Two-mode Rabi model with a Stark term and a cross-Kerr term: lowest level of a sector

A doublet (σz = ±1, σ₊ = σ₋† = |↑⟩⟨↓|) couples to untruncated oscillators a and b. In units of a's quantum,
H = a†a + b†b + 2.5σz − 0.5σz a†a + 0.1a†a b†b + 0.2(ab + a†b†)(σ₊ + σ₋).
Enclose the lowest energy E among the states that H connects to |1,0,↓⟩ (one quantum in a, none in b).

Bounds and percentage ranges are rounded outwards (lower ends down, upper ends up). Gaps, misses and percentage errors come from the printed numbers.

abσ₊ annihilates |1,0,↓⟩, and a†b†σ₊ and a†b†σ₋ alternately generate |1,0,↓⟩, |2,1,↑⟩, |3,2,↓⟩, |4,3,↑⟩, |5,4,↓⟩, …. In this chain d(n) = ⟨n|H|n⟩ and β(n) = ⟨n−1|H|n⟩², counting sites from 0.
|2j+1,2j,↓⟩: d(2j) = (2j+1) + 2j − 2.5 + 0.5(2j+1) + 0.1(2j+1)(2j) = 0.4j² + 5.2j − 1, β(2j) = 0.04(2j+1)(2j).
|2j+2,2j+1,↑⟩: d(2j+1) = (2j+2) + (2j+1) + 2.5 − 0.5(2j+2) + 0.1(2j+2)(2j+1) = 0.4j² + 3.6j + 4.7, β(2j+1) = 0.04(2j+2)(2j+1).
Thus d = −1, 4.7, 4.6, 8.7, 11, 13.5, 18.2, 19.1, … and β = 0, 0.08, 0.24, 0.48, 0.8, 1.2, 1.68, 2.24, ….

For any weight q > 0, a link can lower the energy by at most qψ(n)² + (β/q)ψ(n−1)², by a completed square. So H ≥ diag R, with R(n) = d(n) − q(n) − β(n+1)/q(n+1) and q(0) = 0. The weights q(2j) = 2j+1 and q(2j+1) = 2(2j+2) give, for n ≥ 1,
R(2j) = 0.4j² + 5.2j − 1 − (2j+1) − 0.02(2j+1) = 0.4j² + 3.16j − 2.02,
R(2j+1) = 0.4j² + 3.6j + 4.7 − 2(2j+2) − 0.04(2j+2) = 0.4j² − 0.48j + 0.62.
So R = −1.02, 0.62, 1.54, 0.54, 5.9, … and E ≥ R(0) = −1.02.

Now keep sites 0 to 3 exact. For the tail, q(2j) = 1.6(2j+1) and q(2j+1) = 1.6(2j+2) give, for n ≥ 1,
R(2j) = 0.4j² + 5.2j − 1 − 1.6(2j+1) − 0.025(2j+1) = 0.4j² + 1.95j − 2.625,
R(2j+1) = 0.4j² + 3.6j + 4.7 − 1.6(2j+2) − 0.025(2j+2) = 0.4j² + 0.35j + 1.45.
Beyond site 3, R(n) ≥ R(4) = 2.875 ≥ x = −1.0143, so there the pivots of H − x, eliminated inwards by p(n) = d(n) − x − β(n+1)/p(n+1), are at least q(n). From q(4) = 8, rounding down:
p(3): 9.7143 − 0.8/8 → 9.6143
p(2): 5.6143 − 0.48/9.6143 → 5.5643
p(1): 5.7143 − 0.24/5.5643 → 5.6711
p(0): 0.0143 − 0.08/5.6711 → 0.0001
All are positive, so E ≥ −1.0143. The state ψ = (200, −10, 1) has Σψ² = 40101 and Σdψ² = −40000 + 470 + 4.6 = −39525.4, and the links subtract 2(2000√0.08 + 10√0.24) ≥ 1141.1, so ⟨H⟩ ≤ (−39525.4 − 1141.1)/40101 ≤ −1.0141.

The coupling lowers the level by S = d(0) − E ≈ 0.0141. Each row is a separate certificate, whose pivots keep more digits than the worked ones.
last site kept | lower (pivots) | upper (chain cut there) | gap/S | time
1 | −1.01413 | −1.01400 | 0.0092 | 3 ms
2 | −1.0141075 | −1.0141059 | 1.1e-4 | 3 ms
3 | −1.014106925 | −1.014106914 | 7.8e-7 | 3 ms

The bound −1.02 misses by 42% of S, of which 70% is ⟨R⟩ − R(0) and 30% the dropped squares. Uncertified, ⟨a†a⟩ ≈ 1.00, ⟨b†b⟩ ≈ 0.00252 and ⟨σz⟩ ≈ −0.995.

Second-order perturbation theory about site 0 gives −1 − 0.08/5.7 ≈ −1.014035088, which is too high by 0.51% of S. Fourth order adds (0.08/5.7²)(0.08/5.7 − 0.24/5.6) ≈ −0.000070968, and the sum, −1.014106056, is too high by 0.0060% to 0.0062% of S. Without the odd links (rotating-wave approximation) the lowest level is the unpaired |1,0,↓⟩, at −1, which is too high by 100% of S.

With the couplings scaled by λ, new round weights, and the miss and S taken from each row's upper bound:
λ | bound from the least R | E | its miss/S
0.25 | −1.001250 | [−1.000878, −1.000877] | 43%
0.5 | −1.00500 | [−1.00352, −1.00351] | 42%
1.5 | −1.0450 | [−1.0320, −1.0319] | 41%
2 | −1.0800 | [−1.0574, −1.0573] | 40%
3 | −1.1800 | [−1.1328, −1.1327] | 36%